18 strictly correlated electrons in a Gaussian cloud

In continuous three-dimensional space, 18 electrons have a density ρ ∝ exp(−r²). Pairs at distance d repel with w = 1/d. V is the least mean repulsion of any plan, a joint distribution of the 18 positions with density ρ.

Bounds on V are rounded outwards (lower ones down, upper ones up), and percentages come from the printed numbers unless stated otherwise.

A first bound uses only ∫r²ρ = 18·1.5 = 27. As Σ_{i<j} d² = 18Σ|r_i|² − |Σr_i|², the mean d² of the 153 pairs is at most (2/17)·27 ≈ 3.18, and since w is falling and convex in d², V is at least 153 times w at that d²: V ≥ 85.

Upper bounds. The mean number N(r) within r is 1, 2, … at r = 0.436, 0.562, 0.658, 0.741, 0.815, 0.885, 0.953, 1.02, 1.09, 1.16, 1.23, 1.30, 1.39, 1.48, 1.59, 1.73, 1.95. Cut ρ into 1800 thin shells of equal weight, deal them into 100 equally likely configurations, optimize each one's angles and rotate it at random. Placing electrons at N(r) = t, 1 + t, 2 + t, … for 0 < t < 1 gives V ≤ 105.287, the zigzag t, 2 − t, 2 + t, 4 − t, 4 + t, … gives 105.196, and annealing the deal gives 105.169 (11 s).

Lower bounds. Suppose w ≥ g = u(r) + u(r′) + Σ_{l≤L} K_l(r, r′) P_l(cos θ) at all radii and mutual angles θ, where each kernel K_l is positive semidefinite. Summed over all pairs and self-pairs, its term is a sum of squared multipole moments, which average at least those of ρ (zero for l > 0). So V ≥ 17∫ρu + ½∬ρρK₀ − ½Σ∫ρK_l(r, r). A semidefinite program finds g in 20 radial splines, and interval arithmetic checks it everywhere, lowering it slightly where needed. Gaps to the best plan are relative to its repulsion:
L | unknowns | V ≥ | gap | time | g at r = r′ = 1.1
0 | 210 | 74.441 | 29% | 4 s | 0.455
1 | 420 | 97.641 | 7.2% | 6 s | 0.641 + 0.281 cos θ
2 | 630 | 102.529 | 2.5% | 7 s | 0.701 + 0.376 cos θ + 0.130 P₂
3 | 840 | 104.611 | 0.53% | 8 s | 0.742 + 0.455 cos θ + 0.221 P₂ + 0.084 P₃
4 | 1050 | 105.024 | 0.14% | 10 s | 0.760 + 0.490 cos θ + 0.271 P₂ + 0.121 P₃ + 0.035 P₄
6 | 1470 | 105.057 | 0.11% | 17 s | 0.769 + 0.507 cos θ + 0.294 P₂ + 0.143 P₃ + 0.053 P₄ + 0.011 P₅
8 | 1890 | 105.058 | 0.11% | 21 s | 0.769 + 0.508 cos θ + 0.295 P₂ + 0.143 P₃ + 0.053 P₄ + 0.011 P₅
Terms of g under 0.0005 in size are left out.

So 105.058 ≤ V ≤ 105.169. What follows is uncertified. In the best plan, multipole fluctuations account for 5% of the unrounded gap (l = 1), 11% (l = 2), 9% (l = 3), 3% (l = 4) and 6% (l = 5). The rest is any other l, w − g on the plan's pairs, and discretization.

The bound's derivative approximates the Kantorovich potential v = δV/δρ; a trap −v would balance the repulsion. The last three columns are averages over the best plan, for an electron at r and for the count within r:
r | N(r) | ρ | v − v(2.4) | r² × outward force | distance to nearest neighbour | count's variance
0.25 | 0.20 | 3.0 | 10.2 | 0.18 | 0.77 | 0.2
0.36 | 0.58 | 2.8 | 9.79 | 0.50 | 0.79 | 0.2
0.61 | 2.47 | 2.2 | 8.59 | 2.08 | 0.78 | 0.6
0.77 | 4.38 | 1.8 | 7.64 | 3.65 | 0.82 | 0.4
0.9 | 6.21 | 1.4 | 6.83 | 5.11 | 0.84 | 0.9
1 | 7.70 | 1.2 | 6.19 | 6.30 | 0.89 | 1.1
1.2 | 10.61 | 0.77 | 4.96 | 8.61 | 0.93 | 1.2
1.3 | 11.94 | 0.60 | 4.38 | 9.61 | 0.99 | 0.5
1.4 | 13.14 | 0.46 | 3.83 | 10.49 | 0.98 | 0.4
1.7 | 15.79 | 0.18 | 2.38 | 12.58 | 1.2 | 1.0
2.1 | 17.43 | 0.039 | 0.874 | 14.26 | 1.4 | 0.4
2.4 | 17.83 | 0.010 | 0 | 15.09 | 1.7 | 0.1

How closely the rounded series for g follow w at r = r′ = 1.1:
θ | w | L = 1 | L = 2 | L = 4 | L = 8
15° | 3.482 | 0.912 | 1.181 | 1.598 | 1.682
30° | 1.756 | 0.884 | 1.108 | 1.394 | 1.439
45° | 1.188 | 0.840 | 0.999 | 1.139 | 1.151
60° | 0.909 | 0.782 | 0.873 | 0.908 | 0.909
75° | 0.747 | 0.714 | 0.746 | 0.742 | 0.745
90° | 0.643 | 0.641 | 0.636 | 0.638 | 0.641
105° | 0.573 | 0.568 | 0.552 | 0.572 | 0.573
120° | 0.525 | 0.501 | 0.497 | 0.524 | 0.524
150° | 0.471 | 0.398 | 0.457 | 0.467 | 0.471
180° | 0.455 | 0.360 | 0.455 | 0.455 | 0.455

Each program's dual is a relaxed pair distribution. In any plan 18 + 2⟨Σ_{i<j} P_l(cos θ)⟩ is a mean square, but these distributions need to keep it nonnegative only for l ≤ L:
l | L = 1 | L = 2 | L = 4 | L = 8 | plan
1 | 0.2 | 0.05 | 0.1 | 0.1 | 0.2
2 | −130 | 1.5 | 0.3 | 0.3 | 0.3
3 | 43 | −127 | 4 | 4 | 2.7
4 | 124 | 125 | 5 | 7 | 7
5 | −12 | 9 | −20 | 1.1 | 2.6
6 | −62 | 96 | 94 | 57 | 58